Two-sided Dirac bounds for a quark with scalar confinement

In the continuum in three dimensions (ħ = c = 1, unit mass), the radial Dirac equations are G′ + κG/r = (1 + S + E − V)F and F′ − κF/r = (1 + S − E + V)G, with V = −0.3/r and S = 2 ln(1 + r). The less singular solution is taken at r = 0. Bound the lowest level above −1 for κ = −1, κ = −2 and κ = 1. Errors are relative to E.

Bounds are rounded outwards (lower ones down, upper ones up). Errors come from the printed numbers.

Eliminating F shows that Q = ∫[(G′ + κG/r)²/(1 + S + E − V) + (1 + S − E + V)G²] dr vanishes on an eigenfunction. Its denominator is positive for E > −1, as V ≤ S. Completing the square with any guess y(r) for −F/G gives Q ≥ ∫(1 + y²)(L − E)G² dr, where L = V + ((1 + S)(1 − y²) + y′ − 2κy/r)/(1 + y²). So E ≥ inf L. Since Q falls as E rises, any G with Q < 0 at a trial energy puts a level below it (Talman's minimax). Averages are taken in G². From a simple start, and with coefficients from convex optimization, each step adds the term that does best and can be rounded and proved in interval arithmetic, with near ties going to the shorter formula. A few of the others, picked by rank, are compared with it, using unrounded and uncertified optima. The tables give L at a few radii, the lower bound's error, and the time to round and prove it. Errors are measured from the middle of a validated node count's interval.

Take κ = −1.
1. With y = 0.4, L = V + (0.84(1 + S) + 0.8/r)/1.16 ≥ 2.04, tightest at r ≈ 0.67.
2. Adding e^(−r) removes 97% of the error. That gain would be 98% as large with r e^(−0.5r) and 46% with r/(0.01 + r²). With y = 0.535 − 0.3626e^(−r), y′ + 2y/r = 1.07/r + 0.3626(r − 2)e^(−r)/r and L ≥ 2.2291, tightest at r ≈ 0.39 and 1.2.
3. Adding r/(0.25 + r²) removes 62% of the error. That gain would be 98% as large with r e^(−10r) and 37% with e^(−2r). With y = 0.528 − 0.37e^(−r) + 0.0093r/(0.25 + r²), y′ + 2y/r = 1.056/r + 0.37(r − 2)e^(−r)/r + 0.0372(3 + 4r²)/(1 + 4r²)² and L ≥ 2.2322, tightest at r ≈ 0.26 and 0.94.
4. Adding r/(4 + r²) removes 85% of the error. That gain would be 76% as large with r e^(−0.5r) and 15% with r/√(0.04 + r²). With y = 0.64 − 0.4834e^(−r) + 0.00463r/(0.25 + r²) − 0.3246r/(4 + r²), y′ + 2y/r = 1.28/r + 0.4834(r − 2)e^(−r)/r + 0.01852(3 + 4r²)/(1 + 4r²)² − 0.3246(12 + r²)/(4 + r²)² and L ≥ 2.2338, tightest at r ≈ 0.21, 0.71 and 1.4.
A node count gives 2.234072 < E < 2.234073.
step | L(0.1) | L(0.41) | L(0.75) | L(1.2) | L(2) | error | time
1 | 4.76 | 2.17 | 2.05 | 2.19 | 2.51 | 8.7% | 10 ms
2 | 2.376 | 2.2293 | 2.2319 | 2.2291 | 2.2586 | 0.22% | 0.1 s
3 | 2.2450 | 2.2323 | 2.2324 | 2.2336 | 2.2708 | 0.084% | 0.2 s
4 | 2.24183 | 2.23409 | 2.23381 | 2.23386 | 2.23592 | 0.012% | 0.4 s
G = r e^(−1.8r) has ⟨V + S⟩ ≈ 0.60957 and ⟨1.8²/(3.267 + S − V)⟩ ≈ 0.65678, whose sum is below 1.267, so E ≤ 2.267 (1.5%). G = r e^(−2.37√(r² + 0.36)) has ⟨V + S⟩ ≈ 0.595045 and ⟨(2.37r/√(0.36 + r²))²/(3.2395 + S − V)⟩ ≈ 0.644407, whose sum is below 1.2395, so E ≤ 2.2395 (0.24%). The Schrödinger equation gives about 2.840, rest mass included, which these bounds exclude even without the node count.

Take κ = −2.
1. With y = 0.33, L = V + (0.8911(1 + S) + 1.32/r)/1.1089 ≥ 2.8, tightest at r ≈ 1.1.
2. Adding r/√(4 + r²) removes 96% of the error. That gain would be 99% as large with r/(2 + r). With y = 0.145 + 0.3586r/√(4 + r²), y′ + 4y/r = 0.58/r + 1.4344(5 + r²)/(4 + r²)^(3/2) and L ≥ 2.9122, tightest at r ≈ 0.81 and 1.8.
3. Adding r/√(0.25 + r²) removes 66% of the error. That gain would be 95% as large with r/(1 + r). With y = 0.08 + 0.33r/√(4 + r²) + 0.0836r/√(0.25 + r²), y′ + 4y/r = 0.32/r + 1.32(5 + r²)/(4 + r²)^(3/2) + 0.1672(5 + 16r²)/(1 + 4r²)^(3/2) and L ≥ 2.9157, tightest at r ≈ 0.72 and 1.5.
A node count gives 2.91746 < E < 2.91747.
step | L(0.4) | L(0.79) | L(1.2) | L(1.7) | L(2) | error | time
1 | 3.57 | 2.87 | 2.81 | 2.92 | 3.01 | 4.0% | 20 ms
2 | 2.9941 | 2.9123 | 2.9149 | 2.9124 | 2.9132 | 0.18% | 0.1 s
3 | 2.9203 | 2.9160 | 2.9164 | 2.9166 | 2.9215 | 0.060% | 0.2 s
G = r² e^(−1.9r) has ⟨V + S⟩ ≈ 1.33337 and ⟨1.9²/(3.953 + S − V)⟩ ≈ 0.61869, whose sum is below 1.953, so E ≤ 2.953 (1.2%). G = r² e^(−2.76√(r² + 1.44)) has ⟨V + S⟩ ≈ 1.288077 and ⟨(2.76r/√(1.44 + r²))²/(3.9188 + S − V)⟩ ≈ 0.630668, whose sum is below 1.9188, so E ≤ 2.9188 (0.046%).

Take κ = 1.
1. With y = −0.4, L = V + (0.84(1 + S) + 0.8/r)/1.16 ≥ 2.04, tightest at r ≈ 0.67.
2. Adding 1/(0.2 + r) removes 99% of the error. That gain would be 93% as large with e^(−2r). With y = 0.61 − 0.9966/(0.2 + r), y′ − 2y/r = −1.22/r + 4.983(2 + 15r)/(r(1 + 5r)²) and L ≥ 2.94, tightest at r ≈ 0.66 and 1.8.
3. Adding r/√(0.04 + r²) removes 71% of the error. That gain would be 96% as large with r/(0.0025 + r²). With y = −0.4 − 0.957/(0.2 + r) + 0.989r/√(0.04 + r²), y′ − 2y/r = 0.8/r + 4.785(2 + 15r)/(r(1 + 5r)²) − 4.945(1 + 50r²)/(1 + 25r²)^(3/2) and L ≥ 2.9494, tightest at r ≈ 0.46 and 1.3.
A node count gives 2.95317 < E < 2.95318.
step | L(0.2) | L(0.66) | L(1.1) | L(1.7) | L(2) | error | time
1 | 2.94 | 2.05 | 2.15 | 2.39 | 2.51 | 31% | 10 ms
2 | 3.253 | 2.941 | 2.946 | 2.941 | 2.941 | 0.45% | 0.2 s
3 | 2.9686 | 2.9516 | 2.9505 | 2.9529 | 2.9605 | 0.13% | 0.2 s
G = r² e^(−2r) has ⟨V + S⟩ ≈ 1.26346 and ⟨(3/r − 2)²/(3.978 + S − V)⟩ ≈ 0.71377, whose sum is below 1.978, so E ≤ 2.978 (0.84%). G = r² e^(−2.76√(r² + 1.44)) has ⟨V + S⟩ ≈ 1.288077 and ⟨(3/r − 2.76r/√(1.44 + r²))²/(3.9576 + S − V)⟩ ≈ 0.669417, whose sum is below 1.9576, so E ≤ 2.9576 (0.15%).

Without the node counts, the best bounds above put E(−2) − E(−1) between 0.6762 and 0.6850, and E(1) − E(−2) between 0.030 and 0.042, which fixes the sign of this spin–orbit splitting.